Testing twelve moments of four fermion modes

The c are fermion operators, and n = c†c. Does any state have these means?
  (a) ⟨n₃⟩ = 0.9, ⟨n₄⟩ = 0.1, ⟨n₁n₃⟩ = 0.8, ⟨n₁n₄⟩ = 0.05, ⟨n₂n₃⟩ = 0.05, ⟨n₂n₄⟩ = 0, ⟨n₃n₄⟩ = 0.05, ⟨n₁c†₃c₄⟩ = −0.2, ⟨n₃c†₁c₂⟩ = −0.2, ⟨n₄c†₁c₂⟩ = 0, ⟨c†₁c†₃c₄c₂⟩ = 0, ⟨c†₁c†₄c₃c₂⟩ = 0.05
  (b) ⟨n₃⟩ = 0.5, ⟨n₄⟩ = 0.4, ⟨n₁n₃⟩ = 0.4, ⟨n₁n₄⟩ = 0, ⟨n₂n₃⟩ = 0.1, ⟨n₂n₄⟩ = 0.4, ⟨n₃n₄⟩ = 0, ⟨n₁c†₃c₄⟩ = 0, ⟨n₃c†₁c₂⟩ = 0.2, ⟨n₄c†₁c₂⟩ = 0, ⟨c†₁c†₃c₄c₂⟩ = 0.4, ⟨c†₁c†₄c₃c₂⟩ = 0.2
  (c) ⟨n₃⟩ = 0.85, ⟨n₄⟩ = 0.15, ⟨n₁n₃⟩ = 0.8, ⟨n₁n₄⟩ = 0.05, ⟨n₂n₃⟩ = 0, ⟨n₂n₄⟩ = 0.05, ⟨n₃n₄⟩ = 0.05, ⟨n₁c†₃c₄⟩ = −0.2, ⟨n₃c†₁c₂⟩ = 0, ⟨n₄c†₁c₂⟩ = −0.15, ⟨c†₁c†₃c₄c₂⟩ = −0.2, ⟨c†₁c†₄c₃c₂⟩ = 0
  (d) ⟨n₃⟩ = 0.84, ⟨n₄⟩ = 0.32, ⟨n₁n₃⟩ = 0.64, ⟨n₁n₄⟩ = 0.16, ⟨n₂n₃⟩ = 0.44, ⟨n₂n₄⟩ = 0, ⟨n₃n₄⟩ = 0.16, ⟨n₁c†₃c₄⟩ = −0.32, ⟨n₃c†₁c₂⟩ = 0.16, ⟨n₄c†₁c₂⟩ = 0, ⟨c†₁c†₃c₄c₂⟩ = 0, ⟨c†₁c†₄c₃c₂⟩ = −0.08

(a) For A = x₁·n₃c₁ + x₂·c†₃c₄c₁ + x₃·c†₃c₄c₂ + x₄·c†₄c₃c₂ with real x, every state has ⟨A†A + AA†⟩ = xᵀMx ≥ 0 (the T2 condition). Here Mᵢⱼ is the real part of ⟨Oᵢ†Oⱼ + OⱼOᵢ†⟩, for the operators O in A. The given means are real, so the adjoint of each operator has the same mean:
  M₁₁ = ⟨n₃⟩; M₁₂ = ⟨n₁c†₃c₄⟩; M₁₃ = ⟨c†₁c†₃c₄c₂⟩; M₁₄ = −⟨c†₁c†₄c₃c₂⟩
  M₂₂ = ⟨n₃⟩ − ⟨n₁n₃⟩ + ⟨n₁n₄⟩ − ⟨n₃n₄⟩; M₂₃ = −⟨n₃c†₁c₂⟩ + ⟨n₄c†₁c₂⟩; M₂₄ = 0
  M₃₃ = ⟨n₃⟩ − ⟨n₂n₃⟩ + ⟨n₂n₄⟩ − ⟨n₃n₄⟩; M₃₄ = 0
  M₄₄ = ⟨n₄⟩ + ⟨n₂n₃⟩ − ⟨n₂n₄⟩ − ⟨n₃n₄⟩
With the given numbers, M = [[0.9, −0.2, 0, −0.05], [−0.2, 0.1, 0.2, 0], [0, 0.2, 0.8, 0], [−0.05, 0, 0, 0.1]]. No principal 2 × 2 minor is negative. Completing squares,
  20xᵀMx = (1/2)(−x₁ + 2x₄)² + (x₂ + 4x₃)² + (−4x₁ + x₂)² + (3/2)x₁².

No square has a negative coefficient, which proves nothing by itself. But the means are those of −|1100⟩ + 4|1010⟩ − |1001⟩ − |0110⟩ + |0011⟩ (created in the order of the modes), of squared norm 20.

(b) With the given numbers, M = [[0.5, 0, 0.4, −0.2], [0, 0.1, −0.2, 0], [0.4, −0.2, 0.8, 0], [−0.2, 0, 0, 0.1]]. Completing squares,
  10xᵀMx = (x₂ − 2x₃)² + 4(x₁ + x₃)² + (x₁ − 2x₄)² − 3x₄².

The squared forms are independent, so a negative coefficient makes xᵀMx negative for some x, and no state has these means. For example, A = n₃c₁ − c†₃c₄c₁ − c†₃c₄c₂ + c†₄c₃c₂ demands 3⟨n₃⟩ + ⟨n₄⟩ − ⟨n₁n₃⟩ + ⟨n₁n₄⟩ − 3⟨n₃n₄⟩ − 2⟨n₁c†₃c₄⟩ − 2⟨n₃c†₁c₂⟩ + 2⟨n₄c†₁c₂⟩ − 2⟨c†₁c†₃c₄c₂⟩ − 2⟨c†₁c†₄c₃c₂⟩ ≥ 0, but 3·0.5 + 0.4 − 0.4 − 2·0.2 − 2·0.4 − 2·0.2 = −0.1.

(c) With the given numbers, M = [[0.85, −0.2, −0.2, 0], [−0.2, 0.05, −0.15, 0], [−0.2, −0.15, 0.85, 0], [0, 0, 0, 0.05]]. Completing squares,
  20xᵀMx = x₄² + (−4x₁ + x₂ − 3x₃)² + (x₁ − 16x₃)² − 248x₃².

No state has these means: A = n₃c₁ + 3c†₃c₄c₁ + c†₃c₄c₂ demands 11⟨n₃⟩ − 9⟨n₁n₃⟩ + 9⟨n₁n₄⟩ − ⟨n₂n₃⟩ + ⟨n₂n₄⟩ − 10⟨n₃n₄⟩ + 6⟨n₁c†₃c₄⟩ − 6⟨n₃c†₁c₂⟩ + 6⟨n₄c†₁c₂⟩ + 2⟨c†₁c†₃c₄c₂⟩ ≥ 0, but 11·0.85 − 9·0.8 + 9·0.05 + 0.05 − 10·0.05 + 6·(−0.2) + 6·(−0.15) + 2·(−0.2) = −0.35.

(d) With the given numbers, M = [[0.84, −0.32, 0, 0.08], [−0.32, 0.2, −0.16, 0], [0, −0.16, 0.24, 0], [0.08, 0, 0, 0.6]]. Completing squares,
  25xᵀMx = (2/3)(−2x₂ + 3x₃)² + (1/21)(−24x₁ + 7x₂)² + (1/15)(2x₁ + 15x₄)² − (703/105)x₁².

No state has these means: A = n₃c₁ + 2c†₃c₄c₁ + c†₃c₄c₂ demands 6⟨n₃⟩ − 4⟨n₁n₃⟩ + 4⟨n₁n₄⟩ − ⟨n₂n₃⟩ + ⟨n₂n₄⟩ − 5⟨n₃n₄⟩ + 4⟨n₁c†₃c₄⟩ − 4⟨n₃c†₁c₂⟩ + 4⟨n₄c†₁c₂⟩ + 2⟨c†₁c†₃c₄c₂⟩ ≥ 0, but 6·0.84 − 4·0.64 + 4·0.16 − 0.44 − 5·0.16 + 4·(−0.32) − 4·0.16 = −0.04.